Two-electron density-matrix bounds for H₃PNH₂⁺, (6e, 6o)

The model geometry is Cs, with these bond lengths in Å: P–N 1.63; N–H1, N–H2 1.01; P–H3 1.41; P–H4, P–H5 1.40. Angles: H3–P–N 118°, H4–P–N 109°, H1–N–P 122°. Dihedrals: H3–P–N–H1 82°, H4–P–N–H1 −39°, H5–P–N–H1 −157°. H is the Coulomb Hamiltonian of 6 electrons in the 6 natural orbitals of a ¹A′ CASSCF/def2-SVP solution, with 10 inner orbitals (8 a′, 2 a″) kept full. This finite model is defined by its integrals in double precision, and its lower bounds say nothing about the continuum.

Orbitals (Cs labels; main atomic weights):
1 (a′): σ(P–N, P–H); N 2p 40%, P 3s 25%, H4/H5 1s 15%
2 (a′): σ(P–N, P–H); P 3p 38%, H4/H5 1s 29%, N 2p 19%
3 (a″): σ(P–H4, P–H5); H4/H5 1s 49%, P 3p 47%
4 (a′): σ*(P–N, P–H); H4/H5 1s 46%, P 3s 32%
5 (a″): σ*(P–H4, P–H5); H4/H5 1s 48%, P 3p 45%
6 (a′): σ*(P–N); P 3p 47%, N 2p 17%, non-valence 15%

The determinant Φ with occupations |222000⟩ lies at −397.6982 hartree. E is H's lowest singlet eigenvalue, in millihartree (mEh) from there, and −E will be called the correlation energy. How closely does each positivity condition bound E, and what does it forbid?

Energy bounds are rounded outwards (lower ones down, upper ones up). The gaps and percentages that follow come from the printed numbers, and are rounded down where marked ≥.

⟨H⟩ is linear in the one- and two-electron density matrices (the moments), so its minimum under conditions that every state obeys is a lower bound, here certified in interval arithmetic. The minimizing moments are called the optimum. With annihilators a, occupations n = a†a and their total N, ⟨B†B⟩ ≥ 0 for any linear combination B of monomials aa (D), a†a† (Q) or a†a (G). For aaa (T1) or a†aa (T2), the three-electron terms cancel in ⟨B†B + BB†⟩ ≥ 0. The moments are spin-invariant, and obey the sum rules ⟨X(N − 6)⟩ = ⟨XS_z⟩ = 0 for X = 1 or a†a. So the 6 electrons form 6 singlet and 9 triplet pairs, as do the 6 holes. The 204 distinct moments fill blocks of these sizes.
operators | A′ | A″
D, Q, spin 0 | 13 | 8
D, Q, spin 1 | 7 | 8
G, spin 0 | 20 | 16
G, spin 1 | 20 | 16
T1, spin 1/2 | 36 | 34
T1, spin 3/2 | 8 | 12
T2, spin 1/2 | 112 | 104
T2, spin 3/2 | 44 | 46

H couples Φ by V = 106 mEh to a function with occupations |211110⟩ that lies Δ = 1857 above it, so those two alone reach about Δ/2 − √(V² + Δ²/4) = −6.0. Full CI (95 ¹A′ functions) gives a state Ψ with the leading weights |222000⟩ 0.973, |211110⟩ 0.0051, |220020⟩ 0.0034, |121110⟩ 0.0027, |220200⟩ 0.0025, |112002⟩ 0.0023 and occupations 1.985, 1.982, 1.979, 0.022, 0.017, 0.015. Ψ proves E ≤ −44.7301 and is numerically exact, so a lower bound's gap to that is its own slack. Among cheaper upper bounds, CISD (31 functions) gives −43.93, CISDT (64 functions) gives −43.97 and CISDTQ (89 functions) gives −44.7264.

In the ladder, Pauli caps each spin orbital at one electron. An eigenvalue is the least value of a condition's mean square over B with coefficients of norm 1, and the last column has those below −10⁻⁵ of the next two conditions, at each optimum.
conditions | E ≥ | gap | gap over −E | seconds | eigenvalues
D | −1582 | 1537.2699 | 3437% | 0.02 | Q −2.0, G −6.0
D+Pauli | −1167 | 1122.2699 | 2509% | 0.02 | Q −1.0, G −1.7
DQ | −83.1 | 38.3699 | 86% | 0.02 | G −0.22, T1 −0.038
DG | −47.65 | 2.9199 | 6.5% | 0.04 | Q −0.012, T1 −0.011
DQG | −46.695 | 1.9649 | 4.4% | 0.05 | T1 −0.0022, T2 −0.0033
DQG+T1 | −44.8879 | 0.1578 | 0.35% | 0.1 | T2 −0.00022
DQG+T2 | −44.7357 | 0.0056 | 0.013% | 0.4 | –
DQG+T1+T2 | −44.7357 | 0.0056 | 0.013% | 0.5 | –

D alone lets orbital 2 [σ(P–N, P–H)] hold 2.98 electrons, and Pauli closes 27% of the D gap.

The D+Pauli optimum violates Q, for example on orbitals 1, 2 [σ(P–N, P–H)]. Take B₁ = a†₂↑a†₂↓ and B₂ = a†₁↑a†₁↓.
rounded mean of | Ψ | D+Pauli
B₁†B₁ = (1−n₂↑)(1−n₂↓) = 1 − n₂↑ − n₂↓ + n₂↑n₂↓ | 0.004 | 0.335
B₂†B₂ = (1−n₁↑)(1−n₁↓) = 1 − n₁↑ − n₁↓ + n₁↑n₁↓ | 0.003 | 0.127
B₁†B₂ = a₂↓a₂↑a†₁↑a†₁↓ = a†₁↑a†₁↓a₂↓a₂↑ | 0.003 | −0.792
In the last column the cross term's size exceeds the Cauchy–Schwarz limit √(0.335×0.127) = 0.206. For B = B₁ + B₂, ⟨B†B⟩ = 0.335 + 0.127 − 2×0.792 = −1.122, against 0.013 in Ψ. In all, Q closes 97% of the D+Pauli gap. Imposing this 2×2 block alone gives E ≥ −1114, or 4.9% of the gain from Q. All of Q on these 2 orbitals gives E ≥ −806, or 33% of that gain.

The DQ optimum violates G, for example on orbitals 4 [σ*(P–N, P–H)] and 5 [σ*(P–H4, P–H5)]. Take B₁ = a†₅↑a₄↓ and B₂ = a†₄↑a₅↓.
rounded mean of | Ψ | DQ
B₁†B₁ = n₄↓(1−n₅↑) = n₄↓ − n₄↓n₅↑ | 0.007 | −0.003
B₂†B₂ = (1−n₄↑)n₅↓ = n₅↓ − n₄↑n₅↓ | 0.005 | −0.003
B₁†B₂ = a†₄↓a₅↑a†₄↑a₅↓ = −a†₄↑a†₄↓a₅↓a₅↑ | −0.005 | −0.010
The last column's −0.003 for B₁ is already impossible, and the cross term makes it worse. For B = B₁ + B₂, ⟨B†B⟩ = −0.003 − 0.003 − 2×0.010 = −0.026, against 0.002 in Ψ. In all, G closes 95% of the DQ gap. Imposing this 2×2 block alone gives E ≥ −80.4, or 7.4% of the gain from G. All of G on these 2 orbitals gives E ≥ −78.8, or 12% of that gain.

The DG optimum violates Q, for example on orbitals 1 [σ(P–N, P–H)], 3 [σ(P–H4, P–H5)] and 5 [σ*(P–H4, P–H5)]. Take B₁ = a†₅↑a†₅↓, B₂ = a†₃↑a†₃↓ and B₃ = a†₁↑a†₁↓.
rounded mean of | Ψ | DG
B₁†B₁ = (1−n₅↑)(1−n₅↓) = 1 − n₅↑ − n₅↓ + n₅↑n₅↓ | 0.9870 | 0.9873
B₂†B₂ = (1−n₃↑)(1−n₃↓) = 1 − n₃↑ − n₃↓ + n₃↑n₃↓ | 0.0064 | 0.0051
B₃†B₃ = (1−n₁↑)(1−n₁↓) = 1 − n₁↑ − n₁↓ + n₁↑n₁↓ | 0.0033 | 0.0043
B₁†B₂ = a₅↓a₅↑a†₃↑a†₃↓ = a†₃↑a†₃↓a₅↓a₅↑ | −0.0582 | −0.0686
B₁†B₃ = a₅↓a₅↑a†₁↑a†₁↓ = a†₁↑a†₁↓a₅↓a₅↑ | −0.0131 | −0.0428
B₂†B₃ = a₃↓a₃↑a†₁↑a†₁↓ = a†₁↑a†₁↓a₃↓a₃↑ | 0.0019 | −0.0012
For B = B₁ + 8B₂ + 6B₃, the last column gives ⟨B†B⟩ = 0.9873 + 64×0.0051 + 36×0.0043 − 16×0.0686 − 12×0.0428 − 96×0.0012 = −0.2579, against 0.6094 in Ψ. In all, Q closes 33% of the DG gap. Imposing this 3×3 block alone gives E ≥ −47.62, or 3.1% of the gain from Q. All of Q on these 3 orbitals gives E ≥ −47.60, or 5.2% of that gain.

The DQG optimum violates T1, for example on orbitals 3 [σ(P–H4, P–H5)], 4 [σ*(P–N, P–H)] and 5 [σ*(P–H4, P–H5)]. Take B₁ = a₄↓a₄↑a₃↑ and B₂ = a₅↓a₅↑a₃↑ (braces are anticommutators).
rounded mean of | Ψ | DQG
{B₁†, B₁} = n₃↑n₄↑n₄↓ + (1−n₃↑)(1−n₄↑)(1−n₄↓) = 1 − n₃↑ − n₄↑ − n₄↓ + n₃↑n₄↑ + n₃↑n₄↓ + n₄↑n₄↓ | 0.0066 | 0.0058
{B₂†, B₂} = n₃↑n₅↑n₅↓ + (1−n₃↑)(1−n₅↑)(1−n₅↓) | 0.0038 | 0.0025
{B₁†, B₂} = [n₃↑ + (1−n₃↑)]a†₄↑a†₄↓a₅↓a₅↑ = a†₄↑a†₄↓a₅↓a₅↑ | 0.0045 | 0.0049
In the last column the cross term's size exceeds the Cauchy–Schwarz limit √(0.0058×0.0025) = 0.0038. For B = B₁ − B₂, ⟨B†B + BB†⟩ = 0.0058 + 0.0025 − 2×0.0049 = −0.0015, against 0.0014 in Ψ. In all, T1 closes 92% of the DQG gap. Imposing this 2×2 block alone gives E ≥ −46.623, or 4.0% of the gain from T1. All of T1 on these 3 orbitals gives E ≥ −46.623, or 4.0% of that gain.

The DQG optimum violates T2, for example on orbitals 1, 2 [σ(P–N, P–H)], 4 [σ*(P–N, P–H)], 5 [σ*(P–H4, P–H5)] and 6 [σ*(P–N)]. Take B₁ = a†₄↓a₅↑a₂↑, B₂ = a†₅↓a₆↑a₁↑ and B₃ = a†₅↓a₄↑a₂↑, with {B₁†, B₂} = 0.
rounded mean of | Ψ | DQG
{B₁†, B₁} = n₂↑(1−n₄↓)n₅↑ + (1−n₂↑)n₄↓(1−n₅↑) = n₄↓ − n₂↑n₄↓ + n₂↑n₅↑ − n₄↓n₅↑ | 0.0064 | 0.0076
{B₂†, B₂} = n₁↑(1−n₅↓)n₆↑ + (1−n₁↑)n₅↓(1−n₆↑) | 0.0046 | 0.0050
{B₃†, B₃} = n₂↑n₄↑(1−n₅↓) + (1−n₂↑)(1−n₄↑)n₅↓ | 0.0052 | 0.0030
{B₁†, B₃} = −[n₂↑ + (1−n₂↑)]a†₅↑a†₅↓a₄↓a₄↑ = −a†₅↑a†₅↓a₄↓a₄↑ | −0.0045 | −0.0049
{B₂†, B₃} = [(1−n₅↓) + n₅↓]a†₁↑a†₆↑a₄↑a₂↑ = a†₁↑a†₆↑a₄↑a₂↑ | −0.0024 | −0.0027
For B = B₁ + B₂ + 2B₃, the last column gives ⟨B†B + BB†⟩ = 0.0076 + 0.0050 + 4×0.0030 − 4×0.0049 − 4×0.0027 = −0.0058, against 0.0042 in Ψ. In all, T2 closes 99.7% of the DQG gap. Imposing this 3×3 block alone gives E ≥ −46.592, or 5.3% of the gain from T2. All of T2 on these 5 orbitals gives E ≥ −45.606, or 56% of that gain.

The DQG+T1 optimum violates T2, for example on orbitals 3 [σ(P–H4, P–H5)], 4 [σ*(P–N, P–H)], 5 [σ*(P–H4, P–H5)] and 6 [σ*(P–N)]. Take B₁ = a†₃↓a₅↑a₃↑, B₂ = a†₆↓a₆↑a₅↑ and B₃ = a†₄↓a₅↑a₄↑.
rounded mean of | Ψ | DQG+T1
{B₁†, B₁} = n₃↑(1−n₃↓)n₅↑ + (1−n₃↑)n₃↓(1−n₅↑) = n₃↓ − n₃↑n₃↓ + n₃↑n₅↑ − n₃↓n₅↑ | 0.003872 | 0.003783
{B₂†, B₂} = n₅↑n₆↑(1−n₆↓) + (1−n₅↑)(1−n₆↑)n₆↓ | 0.001452 | 0.001352
{B₃†, B₃} = n₄↑(1−n₄↓)n₅↑ + (1−n₄↑)n₄↓(1−n₅↑) | 0.001488 | 0.001346
{B₁†, B₂} = −[n₅↑ + (1−n₅↑)]a†₃↑a†₆↓a₆↑a₃↓ = −a†₃↑a†₆↓a₆↑a₃↓ | −0.000025 | −0.000009
{B₁†, B₃} = [n₅↑ + (1−n₅↑)]a†₃↑a†₄↓a₄↑a₃↓ = a†₃↑a†₄↓a₄↑a₃↓ | 0.000349 | 0.000397
{B₂†, B₃} = −[n₅↑ + (1−n₅↑)]a†₄↓a†₆↑a₆↓a₄↑ = −a†₄↓a†₆↑a₆↓a₄↑ | 0.001428 | 0.001339
For B = B₁ + 7B₂ − 7B₃, the last column gives ⟨B†B + BB†⟩ = 0.003783 + 49×0.001352 + 49×0.001346 − 14×0.000009 − 14×0.000397 − 98×0.001339 = −0.000921, against 0.002752 in Ψ. In all, T2 closes 96% of the DQG+T1 gap. Imposing this 3×3 block alone gives E ≥ −44.8872, or 0.5% of the gain from T2. All of T2 on these 4 orbitals gives E ≥ −44.8848, or 2.0% of that gain.

The optima's moments, here and above, are uncertified. In this selection, n with no arrow counts both spins, and S is an orbital's spin.
rounded mean of | Ψ | DQG+T1+T2 | DQG+T1 | DQG | DQ
n₁ | 1.985 | 1.985 | 1.985 | 1.984 | 1.975
n₂ | 1.982 | 1.982 | 1.981 | 1.981 | 1.975
n₃ | 1.979 | 1.979 | 1.978 | 1.979 | 1.975
n₄ | 0.022 | 0.022 | 0.022 | 0.021 | 0.025
n₅ | 0.017 | 0.017 | 0.018 | 0.020 | 0.025
n₆ | 0.015 | 0.015 | 0.015 | 0.016 | 0.025
a†₅↑a†₅↓a₃↓a₃↑ | −0.058 | −0.058 | −0.059 | −0.067 | −0.106
a†₄↑a†₄↓a₃↓a₃↑ | −0.050 | −0.050 | −0.050 | −0.050 | −0.046
a†₆↑a†₆↓a₁↓a₁↑ | −0.044 | −0.044 | −0.045 | −0.052 | −0.084
S₄·S₅ | −0.006 | −0.006 | −0.006 | −0.005 | −0.005
S₂·S₃ | −0.004 | −0.004 | −0.004 | −0.004 | −0.001

So −44.7357 ≤ E ≤ −44.7301. CISD provably holds at least 43.93/46.695 ≥ 94.0% of the correlation energy by DQG, and 43.93/44.7357 ≥ 98.1% by DQG+T1+T2.